Twelve impenetrable particles of unequal masses

Point particles of masses 1, 2, 3, 4, 3, 6, 3, 6, 2, 6, 4 and 1 keep that order in a hard box of length 1. H = −Σ(1/mᵢ)∂ᵢ², and ψ vanishes at every contact, so this is a billiard in a 12-simplex. Bound its ground energy E, in units of π².

Bounds are rounded outwards (lower ones down, upper ones up). Percentages come from the printed bounds.

Equal masses m are free fermions with E = 650/m, and adding mass lowers E, so 325/3 ≤ E ≤ 650.

Let s₀, …, s₁₂ be the gaps. Their product φ is positive, and its local energy Hφ/φ, whose minimum is a lower bound (Barta), is 2/(s₀s₁) + 1/(s₁s₂) + 2/(3s₂s₃) + 1/(2s₃s₄) + 2/(3s₄s₅) + 1/(3s₅s₆) + 2/(3s₆s₇) + 1/(3s₇s₈) + 1/(s₈s₉) + 1/(3s₉s₁₀) + 1/(2s₁₀s₁₁) + 2/(s₁₁s₁₂). Apply AM–GM with the weights (8, 4, 4, 3, 4, 2, 5, 2, 6, 3, 3, 8)/52. The resulting monomial is least at s = (8, 12, 8, 7, 7, 6, 7, 7, 8, 9, 6, 11, 8)/104, so π²E ≥ 8×52³/(6¹²·7²⁸·8⁵²·9⁹·11¹¹·12³⁶·15⁵·18³)^(1/52), or E ≥ 158.8.

Dropping the kinetic energy of every (k + 1)-th particle turns it into a wall that may stand anywhere. A block between walls costs e/length², and by Hölder the blocks together cost at least (Σ∛e)³. Unequal blocks are triangles and tetrahedra, certified by finite elements. Their e and all cube roots are rounded down.

k | frozen particles | blocks' masses and e | cost
1 | 1, 3, 5, 7, 9, 11 | (2) 1/2; (4) 1/4; (6) 1/6; (6) 1/6; (6) 1/6; (1) 1 | (0.793 + 0.629 + 0.550 + 0.550 + 0.550 + 1)³ ≥ 67.51
1 | 2, 4, 6, 8, 10, 12 | (1) 1; (3) 1/3; (3) 1/3; (3) 1/3; (2) 1/2; (4) 1/4 | (1 + 0.693 + 0.693 + 0.693 + 0.793 + 0.629)³ ≥ 91.18
2 | 1, 4, 7, 10 | (2, 3) 2.062; (3, 6) 1.214; (6, 2) 1.555; (4, 1) 2.812 | (1.272 + 1.066 + 1.158 + 1.411)³ ≥ 118.1
2 | 2, 5, 8, 11 | (1) 1; (3, 4) 1.450; (6, 3) 1.214; (2, 6) 1.555; (1) 1 | (1 + 1.131 + 1.066 + 1.158 + 1)³ ≥ 153.5
2 | 3, 6, 9, 12 | (1, 2) 3.643; (4, 3) 1.450; (3, 6) 1.214; (6, 4) 1.031 | (1.538 + 1.131 + 1.066 + 1.010)³ ≥ 106.8
3 | 1, 5, 9 | (2, 3, 4) 4.953; (6, 3, 6) 2.964; (6, 4, 1) 5.678 | (1.704 + 1.436 + 1.784)³ ≥ 119.3
3 | 2, 6, 10 | (1) 1; (3, 4, 3) 4.304; (3, 6, 2) 4.622; (4, 1) 2.812 | (1 + 1.626 + 1.665 + 1.411)³ ≥ 185.3
3 | 3, 7, 11 | (1, 2) 3.643; (4, 3, 6) 3.381; (6, 2, 6) 3.514; (1) 1 | (1.538 + 1.500 + 1.520 + 1)³ ≥ 171.6
3 | 4, 8, 12 | (1, 2, 3) 8.116; (3, 6, 3) 3.907; (2, 6, 4) 4.173 | (2.009 + 1.575 + 1.609)³ ≥ 140.0

Each particle moves in k of its k + 1 rows, so E ≥ 67.51 + 91.18 ≥ 158.6, E ≥ (118.1 + 153.5 + 106.8)/2 ≥ 189.2 and E ≥ (119.3 + 185.3 + 171.6 + 140.0)/3 ≥ 205.4. From above, try Πsᵃ, with a power a for each gap.

gap | adjacent Σ1/m | a | Σ(1/m)/(2a − 1) | mean s
s₀ | 1 | 3/2 | 1/2 | 4/49 = 0.082
s₁ | 1 + 1/2 = 3/2 | 7/4 | 3/5 | 4.5/49 = 0.092
s₂ | 1/2 + 1/3 = 5/6 | 3/2 | 5/12 | 4/49 = 0.082
s₃ | 1/3 + 1/4 = 7/12 | 5/4 | 7/18 | 3.5/49 = 0.071
s₄ | 1/4 + 1/3 = 7/12 | 5/4 | 7/18 | 3.5/49 = 0.071
s₅ | 1/3 + 1/6 = 1/2 | 5/4 | 1/3 | 3.5/49 = 0.071
s₆ | 1/6 + 1/3 = 1/2 | 5/4 | 1/3 | 3.5/49 = 0.071
s₇ | 1/3 + 1/6 = 1/2 | 5/4 | 1/3 | 3.5/49 = 0.071
s₈ | 1/6 + 1/2 = 2/3 | 5/4 | 4/9 | 3.5/49 = 0.071
s₉ | 1/2 + 1/6 = 2/3 | 5/4 | 4/9 | 3.5/49 = 0.071
s₁₀ | 1/6 + 1/4 = 5/12 | 5/4 | 5/18 | 3.5/49 = 0.071
s₁₁ | 1/4 + 1 = 5/4 | 7/4 | 1/2 | 4.5/49 = 0.092
s₁₂ | 1 | 3/2 | 1/2 | 4/49 = 0.082

With Σ(2a + 1) = 49 and the fourth column's sum, Dirichlet's integral gives π²E ≤ 48×47×(983/180)/4. A polynomial factor improves on it:

degree | terms | E ≤ | excess over 205.4 | time
0 | 1 | 312.1 | 52% | 10 ms
1 | 13 | 309.1 | 50% | 10 ms
2 | 91 | 282.5 | 38% | 30 ms
3 | 455 | 276.5 | 35% | 0.6 s

So 205.4 ≤ E ≤ 276.5, where the lower bound is that of k = 3. The last trial state has the mean gaps (0.085, 0.098, 0.082, 0.072, 0.071, 0.068, 0.068, 0.068, 0.074, 0.074, 0.065, 0.091, 0.084).